Is there a gap in a qutrit chain with the moves 01 ↔ 10, 11 ↔ 20 and 12 ↔ 21?

Each site of an infinite chain has the states |0⟩, |1⟩, |2⟩, and H = Σhᵢ, where hᵢ acts on 2 consecutive sites as 2P₁ + P₂ + 3P₃ + P₄, with orthogonal projectors on
P₁: 2|01⟩ − |10⟩
P₂: |11⟩ − |20⟩
P₃: 3|12⟩ − |21⟩
P₄: the span of |02⟩, |22⟩
Bound Δ, the infimum of the positive spectrum over all finite defects and domain walls between zero-energy states.

All bounds are rounded outwards (lower ones down, upper ones up). The percentage width comes from the printed bounds, as does the percentage after “at least”, which is rounded down.

The moves conserve the count N(1) + 2N(2). Up to period 3, the repeating pattern on which no term acts is 0.

Upper bounds. H maps a finite defect in such patterns only to other shapes and positions of it, and any positive level among these is at least Δ (z is the Bloch phase per step, tried at ±1). A search of hundreds of defects for low levels gave this example:
- …000 1 000… only hops, in steps of 1. On it 5H = 10 − 4z − 4z⁻¹. At z = 1 this is 2/5.

On 3 sites, h₁+h₂ splits the strings on which it acts into connected classes:
001 010 100: [[8,−4,0], [−4,10,−4], [0,−4,2]]/5, eigenvalues 0, 6/5, 14/5
002: 1
011 020 101 110 200: [[21,−5,−8,0,0], [−5,15,0,0,0], [−8,0,20,−8,0], [0,0,−8,9,−5], [0,0,0,−5,5]]/10, characteristic polynomial 50x⁵ − 350x⁴ + 843x³ − 829x² + 283x − 2, eigenvalues 0.00722, 0.765, 1.22, 1.92, …
012 021 102: [[43,−9,−8], [−9,13,0], [−8,0,14]]/10, characteristic polynomial 50x³ − 350x² + 599x − 293, eigenvalues 0.911, 1.36, 4.73
022 (and 1 more with this spectrum): 2
111 120 201 210: [[10,−5,−5,0], [−5,32,0,−9], [−5,0,21,−8], [0,−9,−8,7]]/10, characteristic polynomial 100x⁴ − 700x³ + 1448x² − 826x + 3, eigenvalues 0.00366, 0.933, 2.40, 3.66
112 121 202 211 220: [[32,−9,−5,0,0], [−9,30,0,−9,0], [−5,0,15,0,0], [0,−9,0,8,−5], [0,0,0,−5,15]]/10, characteristic polynomial 400x⁵ − 4000x⁴ + 14276x³ − 22304x² + 14461x − 2514, eigenvalues 0.265, 1.33, 1.66, 2.58, …
122 212 221: [[37,−9,0], [−9,30,−9], [0,−9,13]]/10, characteristic polynomial 100x³ − 800x² + 1819x − 1038, eigenvalues 0.863, 2.73, 4.41

A short certificate, checked exactly, is M = −0.03{h₁,h₂} + 1.03{h₂,h₃} + {h₁,h₃} + ΣᵢΣ_P aᵢ(P) g(P) Pᵢ ≥ 0, where h = Σg(P) P:
projector | g | a₁, a₂, a₃ | g − Σa
P₁ | 2 | 0.02, 0.85, 0.84 | 0.29
P₂ | 1 | 0.3, 0.6, −0.19 | 0.29
P₃ | 3 | 0.7, 1.45, 0.56 | 0.29
P₄ | 1 | 0.1, 0.5, 0.11 | 0.29
The anticommutators have total weight 1 at each distance up to 2, as in H², and farther terms commute and have products ≥ 0. So the translates of M add up to at most H² − 0.29H, and Δ ≥ 0.29.

Lower bounds. Let εₘ be the least nonzero level of m consecutive terms with open ends. Terms more than 1 apart commute, so their products are ≥ 0, and ‖h‖ ≤ 3. Squaring the block and adding its translates, as Knabe did, then gives Δ ≥ (mεₘ − 3)/(m − 1), which no length below makes positive. More flexibly, a semidefinite program makes Σᵢⱼhᵢhⱼ/(m − |i − j|) − γΣhᵢ/m + Y⊗1 − 1⊗Y ≥ 0 on the block, where Y acts on the excited states of m − 1 terms, within each class of strings that they connect. Over all translates Y cancels and only distant products are missing, so H² ≥ γH and Δ ≥ γ.
m | largest matrix | εₘ ≥ | in the class of | unknowns in Y | γ | seconds
2 | 5 | 0.00365 | 111 | 5 | fails (≈ −1.0) | 0.03
3 | 12 | 0.00606 | 0111 | 58 | 0.399999 | 0.09
4 | 30 | 0.00626 | 00111 | – | not run | 0.02
5 | 76 | 0.00628 | 000111 | – | not run | 0.06
6 | 196 | 0.00629 | 0000111 | – | not run | 0.2

What mattered at m = 3. Each version of that inequality is limited by a worst block state (uncertified), whose products at distance 0, 1, … add up to about the best γ, in units of its energy. With Y = 0 it has 33, 50, 17% of its energy on successive terms, whereas Y forces equal shares.
version | % of its energy in the leading parts of h | products by distance | γ
Y = 0 | P₂: 60, P₁: 26, P₃: 8, P₄: 6 | 1.417, −2.106, 0.039 | none
no products beyond distance 1 | P₁: 100 | 2.000, −1.600 | 0.399999
full | P₁: 100 | 2.000, −1.600, ≈0 | 0.399999

So 0.399999 ≤ Δ ≤ 2/5, a width of under 0.001% of the upper bound. The level ε₆ ≤ 0.00630, with 33, 47, 19, 1, <1, ≈0% of its energy on successive terms, lies at least 98% below Δ: the ends put it inside the bulk gap.